Ground-state conditions on ⟨XX + YY⟩ for the spin-1/2 XXZ model in a field on the maple-leaf lattice with the short diagonals of its hexagons, J = (1, 1, 1, 1), Δ = 1.5, h = 7

Spins 1/2 with Pauli matrices X, Y, Z sit on the infinite maple-leaf lattice with the short diagonals of its hexagons. Its 2D cell has six sites (A1 to A6), and A2(0,1) is A2 shifted by (0,1) cells. Each cell's 21 bonds form four symmetry classes:
class 1, J₁ = 1: A1–A2(0,1), A1–A5(−1,0), A2–A5(−1,−1), A3–A4(0,1), A3–A6(1,1), A4–A6(1,0) (making triangles)
class 2, J₂ = 1: A1–A4(−1,0), A2–A3(0,−1), A5–A6(1,1) (making dimers)
class 3, J₃ = 1: A1–A3, A1–A6, A2–A4, A2–A6, A3–A5, A4–A5 (making hexagons)
class 4, J₄ = 1: A1–A2, A1–A5, A2–A5, A3–A4, A3–A6, A4–A6 (short diagonals, making triangles)
H = Σ J (XᵢXⱼ + YᵢYⱼ + Δ ZᵢZⱼ) − h Σ Zᵢ counts each bond once, with Δ = 1.5 and h = 7. Bound t₄, the mean of ⟨XX + YY⟩ over the class-4 bonds, from both sides, for every periodic state that has the least energy per site, e.

Bounds and ranges are rounded outwards (lower ends down, upper ends up), and a tiny safety margin can shift even round values. Widths and percentages come from the printed numbers.

Let t₁, t₂, t₃, t₄ be the means of ⟨XX + YY⟩ over each class, z₁, z₂, z₃, z₄ those of ⟨ZZ⟩ over each class and m that of ⟨Z⟩ over the sites. Then e = t₁ + 0.5 t₂ + t₃ + t₄ + 1.5 z₁ + 0.75 z₂ + 1.5 z₃ + 1.5 z₄ − 7m. Averaged over spin rotations about z, a bond has ⟨XX⟩ = ⟨YY⟩ = t/2. A ground state is stationary, ⟨[H, O]⟩ = 0 for any local O. It is also stable, ⟨P†[H, P]⟩ ≥ 0, as no local operator P can lower its energy (Bratteli–Kishimoto–Robinson). Both conditions are linear in the state, so they survive averaging over symmetries.

Call A1 site 0 and its neighbours A2(0,1), A5(−1,0), A4(−1,0), A3, A6, A2, A5 sites 1 to 7. Then
  [H, X₀]/2i = −7Y₀ + 1.5 Y₀Z₁ + 1.5 Y₀Z₂ + 1.5 Y₀Z₃ + 1.5 Y₀Z₄ + 1.5 Y₀Z₅ + 1.5 Y₀Z₆ + 1.5 Y₀Z₇ − Z₀Y₁ − Z₀Y₂ − Z₀Y₃ − Z₀Y₄ − Z₀Y₅ − Z₀Y₆ − Z₀Y₇
  [H, Y₀]/2i = 7X₀ − 1.5 X₀Z₁ − 1.5 X₀Z₂ − 1.5 X₀Z₃ − 1.5 X₀Z₄ − 1.5 X₀Z₅ − 1.5 X₀Z₆ − 1.5 X₀Z₇ + Z₀X₁ + Z₀X₂ + Z₀X₃ + Z₀X₄ + Z₀X₅ + Z₀X₆ + Z₀X₇
For P = aX₀ + ibY₀, stability reads a²(7m − 3z₁ − 1.5 z₂ − 3z₃ − 3z₄ − t₁ − 0.5 t₂ − t₃ − t₄) + 2ab(−7 + 10.5 m) + b²(7m − 3z₁ − 1.5 z₂ − 3z₃ − 3z₄ − t₁ − 0.5 t₂ − t₃ − t₄) ≥ 0 for all real a and b. In particular a = ±b gives 35m − 6z₁ − 3z₂ − 6z₃ − 6z₄ − 2t₁ − t₂ − 2t₃ − 2t₄ − 14 ≥ 0 and −7m − 6z₁ − 3z₂ − 6z₃ − 6z₄ − 2t₁ − t₂ − 2t₃ − 2t₄ + 14 ≥ 0.

Any state bounds e from above. These repeat a unit along the given cell vectors, perhaps with commuting or disjoint gates on top, so that interval arithmetic can evaluate them on the infinite lattice.
optimized unit | repeated by | e ≤
24 unentangled spins | (2,0) (0,2) | −3.6544
24 spins with 84 commuting gates exp(−iθSᶻSᶻ), one a bond, in local axes | (2,0) (0,2) | −4.1011
one 15-site and one 9-site cluster | (2,0) (1,2) | −4.0252
one 16-site and one 8-site cluster joined by six 4-site gates | (2,0) (0,2) | −4.1546

The matrix ⟨P†Q⟩ over any list of operators is positive semidefinite in every state. A ground state averaged over symmetries keeps its energy, so entries can be equated under translations and 6 point operations, and many vanish or coincide by spin symmetries and time reversal. Optimizing over the remaining entries, or moments, is a semidefinite program, whose dual certificate is verified in interval arithmetic. The list is centred on A1, with 1 included, and reach is the sum of an operator's sites' distances from the centre, in bonds. This positivity uses X, Y, Z to reach 2 (72); H's own bond strings to reach 2 (45); other Pauli strings on bonds to reach 2 (90). Stability uses X, Y, Z to reach 1 (24); bond strings to reach 1 (63). The equations come from those short products O of two listed operators whose commutator needs no new moment. Each row minimizes and maximizes t₄, and also e where no trial energy is assumed.
row | constraints | moments | equations | t₄ | width, of the possible 4 | e | seconds for t₄
1 | positivity, and e at most the unentangled state's | 991 | 0 | −0.667 to 0.733 | 35% | ≥ −4.7441 | 1
2 | positivity, and e at most the best trial state's | 991 | 0 | −0.667 to 0.368 | 26% | ≥ −4.7441 | 1
3 | positivity and stationarity, with no trial state | 991 | 18 | −0.667 to 1.334 | 50% | −4.7435 to 12.2501 | 1
4 | row 3, and stability for P on one site | 991 | 18 | −0.667 to 1.078 | 44% | −4.7435 to −2.3333 | 1
5 | row 3, and stability for sums of one-site operators | 991 | 18 | −0.667 to 0.636 | 33% | −4.7435 to −2.4473 | 0.9
6 | row 5, with bond strings in those sums | 1301 | 57 | −0.667 to 0.626 | 32% | −4.7435 to −2.8399 | 3
7 | row 6 without stationarity | 1301 | 0 | −0.667 to 0.627 | 32% | −4.7441 to −2.8398 | 3
8 | row 6, and e at most the best trial state's | 1301 | 57 | −0.667 to 0.364 | 26% | ≥ −4.7435 | 5
9 | row 8 with longer lists | 2923 | 68 | −0.667 to 0.310 | 24% | ≥ −4.6664 | 30

Row 9 takes X, Y, Z to reach 3 (153); H's own bond strings to reach 3 (123) for positivity. The trial energy alone (row 2) leaves a window of 1.035, stability and stationarity alone (row 6) leave 1.293, and together (row 8) they leave 1.031. With no wavefunction at all, the conditions prove e ≤ −2.8399, which is weaker than even the unentangled state.

The rows' certificates aren't printed. Row 9 gives the best lower bound on e, and a trial state the best upper one. So −4.6664 ≤ e ≤ −4.1546, which is 0.5002 to 1.0120 below the unentangled state's −3.6544.
The result is −0.667 ≤ t₄ ≤ 0.310, from row 9. The unentangled state has −0.073, and the best trial state has −0.292. Row 8 also bounds other symmetry-averaged means:
mean | proved range
t₁ | −0.667 to 0.386
t₂ | −1.262 to 0.771
t₃ | −0.844 to 0.385
XX on A1–A4(0,1) (2 steps apart) | −0.562 to 0.642
XX on A1–A6(0,1) (2 steps apart) | −0.487 to 0.602
XX on A1–A1(1,1) (3 steps apart) | −0.740 to 0.683

At other fields, row 6 needs no trial state to give:
h | t₄ | e | width of e's range, relative to its lower end
1 | −0.667 to 0.726 | −3.3410 to −0.9648 | 71%
3 | −0.667 to 0.720 | −3.5775 to −1.2453 | 65%
5 | −0.667 to 0.690 | −4.0470 to −1.8727 | 54%
9 | −0.667 to 0.526 | −5.6457 to −4.1537 | 26%
11 | −0.575 to 0.383 | −6.7154 to −5.7854 | 14%
15 | −0.001 to 0.001 | −9.7503 to −9.7494 | 0.0092%